Choosing N-representability conditions beyond P, Q and G: 8 electrons in 8 orbitals of triplet cyanonitrene with its N1–C and C–N3 bonds stretched to 2.85 Å

Triplet cyanonitrene (CN₂, SMILES N#C[N], with its heavy atoms numbered from the left), with its N1–C and C–N3 bonds stretched from 1.21 to 2.85 Å. It lies along z. We keep 8 electrons in 8 localized ROHF/cc-pVDZ orbitals of the triplet, and freeze the other 12. Filled in the mean field: 1 = s(C), 2 = px(N1) + px(N3), 3 = py(N1) + py(N3). Half filled: 4 = px(N1) − px(N3), 5 = py(N1) − py(N3). Empty: 6 = px(C), 7 = py(C), 8 = pz(N3).

H = Σ h_pq E_pq + ½ Σ (pq|rs)(E_pq E_rs − δ_qr E_ps), where E_pq = a_p†a_q + b_p†b_q, and a and b annihilate up and down electrons. Our bounds are for this finite model, defined by these rounded integrals, with h_pq = h_qp, (pq|rs) = (qp|rs) = (rs|pq) and all others zero. All energies are in millihartree.
h11 = −2439, h22 = −2330, h33 = −2330, h44 = −2360, h55 = −2360, h66 = −2052, h77 = −2052, h88 = −2408, h18 = −13, h26 = 25, h37 = 25
(11|11) = 577, (11|22) = 184, (11|33) = 184, (11|44) = 183, (11|55) = 183, (11|66) = 569, (11|77) = 569, (11|88) = 205, (22|22) = 375, (22|33) = 342, (22|44) = 384, (22|55) = 350, (22|66) = 182, (22|77) = 181, (22|88) = 355, (33|33) = 375, (33|44) = 350, (33|55) = 384, (33|66) = 181, (33|77) = 182, (33|88) = 355, (44|44) = 393, (44|55) = 358, (44|66) = 180, (44|77) = 180, (44|88) = 363, (55|55) = 393, (55|66) = 180, (55|77) = 180, (55|88) = 363, (66|66) = 606, (66|77) = 544, (66|88) = 200, (77|77) = 606, (77|88) = 200, (88|88) = 711
(12|12) = 1, (13|13) = 1, (16|16) = 117, (17|17) = 117, (18|18) = 5, (23|23) = 16, (24|24) = 291, (25|25) = 17, (26|26) = 3, (28|28) = 17, (34|34) = 17, (35|35) = 291, (37|37) = 3, (38|38) = 17, (45|45) = 17, (46|46) = 2, (48|48) = 18, (57|57) = 2, (58|58) = 18, (67|67) = 31, (68|68) = 2, (78|78) = 2
(11|18) = −20, (11|26) = 24, (11|37) = 24, (22|18) = 6, (22|26) = −17, (22|37) = −14, (33|18) = 6, (33|26) = −14, (33|37) = −17, (44|18) = 6, (44|26) = −18, (44|37) = −15, (55|18) = 6, (55|26) = −15, (55|37) = −18, (66|18) = −20, (66|26) = 26, (66|37) = 22, (77|18) = −20, (77|26) = 22, (77|37) = 26, (88|18) = 12, (88|24) = −263, (88|26) = −14, (88|35) = −263, (88|37) = −14, (88|46) = 21, (88|57) = 21
(12|16) = 8, (12|28) = 1, (12|48) = −1, (13|17) = 8, (13|38) = 1, (13|58) = −1, (14|28) = −1, (14|48) = 1, (15|38) = −1, (15|58) = 1, (16|28) = 1, (16|48) = −1, (16|68) = −7, (17|38) = 1, (17|58) = −1, (17|78) = −7, (18|24) = −5, (18|26) = −2, (18|35) = −5, (18|37) = −2, (18|46) = 1, (18|57) = 1, (23|27) = −1, (23|36) = −1, (23|45) = 17, (24|35) = 257, (24|46) = −24, (24|57) = −21, (25|34) = 17, (25|47) = −1, (25|56) = −1, (26|37) = 3, (27|45) = −1, (27|67) = 2, (28|48) = −17, (28|68) = −1, (34|47) = −1, (34|56) = −1, (35|46) = −21, (35|57) = −24, (36|45) = −1, (36|67) = 2, (38|58) = −17, (38|78) = −1, (46|57) = 2, (48|68) = 1, (58|78) = 1

How cheaply can we bound the energy E of the lowest triplet to within 0.3? The variational 2-RDM (two-electron reduced density matrix) lower bound, or bootstrap, is a semidefinite program. Its unknowns are the one- and two-body moments (expectation values), and it minimizes ⟨H⟩ under conditions that the true state meets. The moments that it finds, the minimizer, need not be those of any state. They can be taken real, and averaged over spin rotations and the changes of orbitals' signs that leave H unchanged. For an open shell, averaging over rotations makes the program smaller but the bound weaker. We start with the sum rules ⟨N⟩ = 8, ⟨E_pq N⟩ = 8⟨E_pq⟩ and ⟨S²⟩ = 2, and with ⟨O†O⟩ ≥ 0 for every O that removes two electrons (the P condition), adds two (Q) or moves one (G). At each step we try further conditions, going on to larger ones, up to a limit, if none gains much. We shortlist them by their results, and from that list keep the cheapest that meets the target, or else the cheapest that gains at least three quarters as much as the best.

For orbital 1, say, α1 = a1†a1, β1 = b1†b1, α1′ = 1 − α1, n1 = E11, m1 = 2 − n1, S1 is its spin, and z1, s1 and d1 project on zero, single and double occupation. A configuration lists the number of electrons in each orbital. The upper bound comes from a trial state, here an equal mixture of the two degenerate lowest triplet eigenvectors, at −11782.237. Its main configurations, with their weights rounded down, are 22210001 8.3%, 22201001 8.3%, 22111001 8.0%, 21211001 8.0%, 21220001 8.0%, 22102001 8.0%. Numbers are computed in floating point unless they are called proved. Proved bounds are rounded outwards. Unproved energies and gains can be off by 1 in their last digit, as we round them so that they add up. Working uses the printed numbers, an expectation value given without working uses the unrounded moments, and a 0 may be a small number rounded.

Step 1. P, Q and G give −11787.658, which leaves a gap of 5.421. We show a few of the moments, rounded, in units of 10⁻⁴. We mostly pick ones that differ a lot from the trial state's, or that a test below depends on.
moment | meaning | trial state | minimizer
z1 | s(C) empty | 390 | 447
m1n6 | holes in s(C) times electrons in px(C) | 782 | 1071
m1n7 | holes in s(C) times electrons in py(C) | 782 | 1071
S1·S6 | spin correlation of s(C) and px(C) | 0 | 36
S4·S8 | spin correlation of orbital 4 and pz(N3) | 234 | 1013
S5·S8 | spin correlation of orbital 5 and pz(N3) | 234 | 1013
E42E53 | electrons from orbital 2 to orbital 4 and from orbital 3 to orbital 5 | −8 | −1749
Against the trial state, the minimizer changes the terms of H that move no electrons by +28.81. Among the others, it saves most on moving two electrons from orbitals 2 and 3 to orbitals 4 and 5 (−89.37).

Erdahl's T1 condition is ⟨O†O + OO†⟩ ≥ 0 for any sum O of products of three annihilators. The three-body terms cancel. T2 is like T1, but for products of a creator followed by two annihilators. The negative eigenvalues of the whole T1 matrix, over spin orbitals, add up to −9310 in those units, with most weight on products of the orbitals 167 (8%), 248 (6%), 358 (6%) and 258 (6%). Those of T2 add up to −41472, led by 2†28 (2%), 3†38 (2%), 4†48 (2%) and 5†58 (2%).

To find the numbered tests, we scan thousands of simple inequalities at the minimizer, and pick a few that it breaks, favouring short ones with a large estimated gain.

(1) X = n6 + n7 − m1, the electrons in s(C), px(C) and py(C) less 2, takes integer values, so X² ≥ X.
⟨X⟩ = ⟨n6 + n7 − m1⟩ = 828 + 828 − 909 = 747
⟨X²⟩ = ⟨m1 + n6 + n7 + 2 z1 + 2 d6 + 2 d7 − 2 m1n6 − 2 m1n7 + 2 n6n7⟩ = 909 + 828 + 828 + 2(447) + 2(231) + 2(231) − 2(1071) − 2(1071) + 2(18) = 135
⟨½X(X − 1)⟩ = ½(135) − ½(747) = −306, which is impossible. The trial state gives 2.6.

(2) The spin of px(C) can couple to s(C) only while that holds one electron, and S1·S6 is −¾ in a singlet and ¼ in a triplet. So S1·S6 ≤ ¼ s1.
⟨¼ s1 − S1·S6⟩ = ¼(16) − 36 = −32, which is impossible. The trial state gives 0.8.

T2′ extends T2 by letting each of its two squares add its own single annihilators, on any of the same orbitals, to O. Braces limit O to some orbitals. Three sets in braces give the orbitals for each of O's three factors. Doublet or quartet limits O to that spin. We can ask that a few orbitals have a positive reduced density matrix, with only the electron numbers and spins that the other orbitals can complete. Its higher moments are new unknowns, shared with any other condition on those orbitals.
A condition's cost is its number of Lagrange multipliers: one for an equation or inequality, and r(r + 1)/2 for each spin block with r rows, which makes 6304 for P, Q and G. Its least eigenvalue is that of its matrix at the current minimizer, in the moments' units, with a row for each distinct product of operators. Its gain is the rise in the bound when we add it and solve again. A density matrix has a row for each allowed state. Higher moments are chosen to make the least eigenvalue as large as possible, even where kept conditions share them.
To search for good orbitals for a type of condition, we estimate the gains of many choices, solve with up to three of the most promising, and list the best. Other candidates may just take the orbitals of a numbered test. In all we solve with 11 conditions, and list 8.
condition | cost | least eigenvalue | gain
(1) alone | 1 | – | 2.348
density matrix of {1,6} | 15 | −16 | 0.139
(2) for every choice of orbitals | 56 | – | 0.817
density matrices of {1,2,6}, {1,6,7} and {1,6,8} | 315 | −7.7 | 3.463
T1 on {1,2,4,6,7} | 875 | −125 | 3.414
density matrix of {1,5,6,7} | 943 | −2.0 | 3.371
T2′ on {2,3,4,5,6}†{8}{2,3,4,5} | 1588 | −1331 | 0.600
quartet T1 | 1596 | −80 | 1.039
We keep the density matrices of {1,2,6}, {1,6,7} and {1,6,8}, and the gap falls to 1.958.

Step 2.
moment | meaning | trial state | minimizer
m3n7 | holes in orbital 3 times electrons in py(C) | 310 | 790
S4·S8 | spin correlation of orbital 4 and pz(N3) | 234 | 1013
S5·S8 | spin correlation of orbital 5 and pz(N3) | 234 | 971
S7·S8 | spin correlation of py(C) and pz(N3) | 0 | 72
E42E53 | electrons from orbital 2 to orbital 4 and from orbital 3 to orbital 5 | −8 | −829

The negative eigenvalues of T1 add up to −7392, led by 248 (11%), 258 (7%), 348 (6%) and 137 (5%). Those of T2 add up to −39134, led by 2†28 (3%), 4†48 (2%), 1†18 (2%) and 2†24 (2%).

(3) X = α1′ + α3′ − β6 − α7 takes integer values, so X(X − 1) ≥ 0.
⟨½X(X − 1)⟩ = ⟨β6 + α7 + α1′α3′ − α1′β6 − α1′α7 − α3′β6 − α3′α7 + β6α7⟩ = 223 + 233 + 171 − 205 − 209 − 90 − 230 + 5 = −102, which is impossible. The trial state gives 6.7.

(4) While pz(N3) holds one electron, the other orbitals have spin ½ or 3/2, to make 1 in all. Then S8·S = ½(S² + S8² − (S − S8)²) is 1 or −½. So S8·S ≤ s8.
⟨S8·S⟩ = ⟨¾ s8 + S1·S8 + S2·S8 + S3·S8 + S4·S8 + S5·S8 + S6·S8 + S7·S8⟩ = ¾(9995) + 0 + 873 + 822 + 1013 + 971 + 10 + 72 ≈ 11257
⟨s8 − S8·S⟩ = 9995 − 11257 = −1262, which is impossible. The trial state gives 1610. Mixing in 1262/2872 ≈ 44% of the trial state would repair it, so alone it can close at most that much of the gap.

(5) W = S3·S7 − 2 S7·S8 vanishes unless py(C) has an unpaired electron. If only orbital 3 has one too, W ≥ −¾, and if only 8 has, W ≥ −½. If both have, W is −¼ in the quartet and ¼ ± ½√7 in the doublets. So, rounding down, W ≥ −(9/8) s7.
⟨(9/8) s7 + S3·S7 − 2 S7·S8⟩ = (9/8)(48) + (−97) − 2(72) = −187, which is impossible. The trial state gives 10.3.

We solve with 15 conditions, and list 12.
condition | cost | least eigenvalue | gain
(4) alone | 1 | – | 0.065
(5) alone | 1 | – | 0.020
(4) for every choice of orbitals | 8 | – | 0.065
(5) for every choice of orbitals | 336 | – | 0.035
density matrices of all pairs | 420 | −64 | 0.077
density matrices of {2,3,4}, {2,3,8}, {3,5,7} and {3,7,8} | 420 | −49 | 0.304
T1 on {1,2,4,6,7} | 875 | −65 | 0.215
T1 on {2,3,4,5,8} | 875 | −470 | 0.371
density matrix of {1,3,6,7} | 943 | −1.4 | 0.437
density matrix of {2,3,4,8} | 943 | −17 | 0.252
T2′ on {2,3,4,5,6}†{8}{3,4,5} | 1023 | −1014 | 0.375
quartet T1 | 1596 | −85 | 0.306
The last addition has cut the gain of T1 on {1,2,4,6,7} from 3.414 to 0.215. We keep T1 on {2,3,4,5,8}, and the gap falls to 1.587.

Step 3.
moment | meaning | trial state | minimizer
S1·S3 | spin correlation of s(C) and orbital 3 | 0 | −43
S3·S7 | spin correlation of orbital 3 and py(C) | −8 | −166
S4·S6 | spin correlation of orbital 4 and px(C) | 1 | −148
S5·S7 | spin correlation of orbital 5 and py(C) | 1 | −117
E42E53 | electrons from orbital 2 to orbital 4 and from orbital 3 to orbital 5 | −8 | −246

The negative eigenvalues of T1 add up to −4887, led by 137 (9%), 127 (6%), 126 (6%) and 167 (5%). Those of T2 add up to −23565, led by 1†18 (4%), 7†37 (3%), 1†13 (2%) and 6†46 (2%).

(6) The spin of py(C) can't pair fully with orbitals 3 and 5 at once. They have spin j ≤ 1, and its product with a spin ½ is at least −(j + 1)/2. So S7·(S3 + S5) ≥ −s7.
⟨s7 + S3·S7 + S5·S7⟩ = 46 + (−166) + (−117) = −237, which is impossible. The trial state gives 10.4.

(7) Let T = S1 + S3 + S7, the spin of s(C), orbital 3 and py(C), and X = s3 − s1 − s7. If just 3 is singly occupied, X = 1 and a spin is left over, so T² ≥ ¾. Otherwise X ≤ 0. So T² ≥ ¾X.
⟨T² − ¾X⟩ = ⟨(3/2) s1 + (3/2) s7 + 2 S1·S3 + 2 S1·S7 + 2 S3·S7⟩ = (3/2)(6) + (3/2)(46) + 2(−43) + 2(0) + 2(−166) = −340, which is impossible. The trial state gives 14.8.

We solve with 13 conditions, and list 9.
condition | cost | least eigenvalue | gain
(7) alone | 1 | – | 0.049
density matrix of {1,3,7} | 105 | −6.7 | 0.227
density matrix of {3,5,7} | 105 | −9.3 | 0.198
quartet T1 on {1,2,3,6,7,8} | 210 | −74 | 0.246
T2′ on {3,7}†{3,5}{3,5,7} | 274 | −114 | 0.165
density matrices of {2,3,7}, {3,5,7}, {3,6,7} and {3,7,8} | 420 | −9.3 | 0.242
density matrices of all pairs | 420 | −36 | 0.152
T1 on {1,2,3,6,7} | 875 | −57 | 0.609
density matrix of {1,3,6,7} | 943 | −1.7 | 0.510
The last addition has raised the gain of the density matrices of all pairs from 0.077 to 0.152. We keep T1 on {1,2,3,6,7}, and the gap falls to 0.978.

Step 4.
moment | meaning | trial state | minimizer
S4·S6 | spin correlation of orbital 4 and px(C) | 1 | −96
S4·S8 | spin correlation of orbital 4 and pz(N3) | 234 | 452
S5·S7 | spin correlation of orbital 5 and py(C) | 1 | −75
S7·S8 | spin correlation of py(C) and pz(N3) | 0 | 66
E42E53 | electrons from orbital 2 to orbital 4 and from orbital 3 to orbital 5 | −8 | −136
Against the trial state, the minimizer changes the terms of H that move no electrons by +0.20. Among the others, it saves most on moving two electrons from orbitals 2 and 3 to orbitals 4 and 5 (−6.54), then a pair from orbital 3 to orbital 5 (−5.65).

The negative eigenvalues of T1 add up to −3358, led by 127 (6%), 126 (5%), 178 (4%) and 168 (4%). Those of T2 add up to −19625, led by 1†18 (5%), 1†13 (3%), 1†15 (3%) and 7†37 (2%).

(8) W = S5·S7 − S7·S8 vanishes unless py(C) has an unpaired electron. If only orbital 5 has one too, W ≥ −¾, and if only 8 has, W ≥ −¼. If both have, W is 0 in the quartet and ±½√3 in the doublets. So, rounding down, W ≥ −⅞ s7.
⟨⅞ s7 + S5·S7 − S7·S8⟩ = ⅞(20) + (−75) − 66 = −123.5, which is impossible. The trial state gives 16.1.

(9) The spin of orbital 4 can couple to px(C) only while that holds one electron. So S4·S6 ≥ −¾ s6.
⟨¾ s6 + S4·S6⟩ = ¾(22) + (−96) = −79.5, which is impossible. The trial state gives 14.4. So alone it can close at most 79.5/93.9 ≈ 85% of the gap.

We solve with 25 conditions, and list 12. From a long list like this one we also drop some at random, but never the best of all.
condition | cost | least eigenvalue | gain
(9) alone | 1 | – | 0.011
(9) for every choice of orbitals | 56 | – | 0.032
density matrix of {5,7,8} | 105 | −8.5 | 0.028
density matrices of all pairs | 420 | −31 | 0.051
T2′ on {1,8}†{8}{4,5,6,7} | 442 | −15 | 0.149
density matrix of {1,3,6,7} | 943 | −1.0 | 0.125
density matrices of {1,2,3,8} and {1,4,5,8} | 1886 | −4.5 | 0.175
T1 on {1,2,3,4,5,8} | 2695 | −90 | 0.193
T1 on {1,8}{3,5,7,8}{2,3,4,5,6,8} | 3021 | −105 | 0.429
T2 on {1,6,8}†{3,4,5}{2,3,4,6,7} | 3747 | −88 | 0.215
T1 on {1,2,3,4,5,7,8} | 6958 | −102 | 0.270
T2′ on {1,3,5,7,8}†{2,5,7}{1,3,5,8} | 9668 | −144 | 0.223
We keep T1 on {1,8}{3,5,7,8}{2,3,4,5,6,8}, and the gap falls to 0.549.

Step 5.
moment | meaning | trial state | minimizer
d7 | py(C) doubly occupied | 195 | 199
S4·S6 | spin correlation of orbital 4 and px(C) | 1 | −106
S4·S8 | spin correlation of orbital 4 and pz(N3) | 234 | 407
S7·S8 | spin correlation of py(C) and pz(N3) | 0 | 74
E42E53 | electrons from orbital 2 to orbital 4 and from orbital 3 to orbital 5 | −8 | −171

The negative eigenvalues of T1 add up to −555, led by 188 (7%), 244 (7%), 224 (6%) and 146 (5%). Those of T2 add up to −7213, led by 6†46 (4%), 7†37 (4%), 7†57 (4%) and 7†78 (3%).

(10) X = α7 + β8 − β7 takes integer values, so X(X − 1) ≥ 0.
⟨½X(X − 1)⟩ = ⟨β7 − α7β7 + α7β8 − β7β8⟩ = 209 − 199 + 81 − 130 = −39, which is impossible. The trial state gives 8.3. So alone it can close at most 39/47.3 ≈ 82% of the gap.

We solve with 11 conditions, and list 10.
condition | cost | least eigenvalue | gain
(10) alone | 1 | – | 0.009
(10) for every choice of orbitals | 56 | – | 0.012
density matrices of all pairs | 420 | −34 | 0.041
density matrix of {2,3,4,5} | 943 | −0.74 | 0.114
density matrices of {2,3,4,5} and {4,6,7,8} | 1886 | −2.1 | 0.147
T2′ on {6,7}†{4,5,7,8}{2,3,4,5,6,8} | 4944 | −91 | 0.047
T1 on {1,2,3,4,5,7,8} | 6958 | −36 | 0.027
all of T1 | 15792 | −42 | 0.096
T2 on {1,2,3,5,6,7}†{3,5,6,8}{4,5,7,8} | 17277 | −94 | 0.081
T2′ on {2,3,4,5,7}†{3,4,5,7,8}{1,2,3,4,5,6,7} | 48916 | −123 | 0.263
We keep T2′ on {2,3,4,5,7}†{3,4,5,7,8}{1,2,3,4,5,6,7}, and the gap falls to 0.286.

These five additions cost 54002, and meet the target. Leaving out each addition in turn would lose 0.141, 0.010, 0.066, 0.140 and 0.263. So T1 on {2,3,4,5,8}, the costliest that the target can spare, could now be dropped, which would save 875 and leave a gap of 0.296. For comparison, P, Q and G would leave 0.572 with all of T1 at a cost of 15792, or 0.065 with all of T2′ at a cost of 164856.

For the member of the multiplet with Sz = S, which S₊ annihilates, instead of the average over rotations, P, Q and G alone would cost 18200 and leave an energy gap of 4.420.

For the conditions that we kept, the Lagrange multipliers write H as a constant plus terms with nonnegative expectation values (a sum-of-squares certificate, too long to print). Rounding them and the trial state, checking in exact arithmetic and rounding the result outwards proves −11782.523 ≤ E ≤ −11782.236.
Evaluating the certificate in the trial state shows where the remaining gap is, rounded so as to add up: 0.008 in P, 0.032 in Q, 0.113 in G, 0.030 in the density matrices of {1,2,6}, {1,6,7} and {1,6,8}, 0.001 in T1 on {2,3,4,5,8}, 0.011 in T1 on {1,2,3,6,7}, 0.021 in T1 on {1,8}{3,5,7,8}{2,3,4,5,6,8} and 0.070 in T2′ on {2,3,4,5,7}†{3,4,5,7,8}{1,2,3,4,5,6,7}.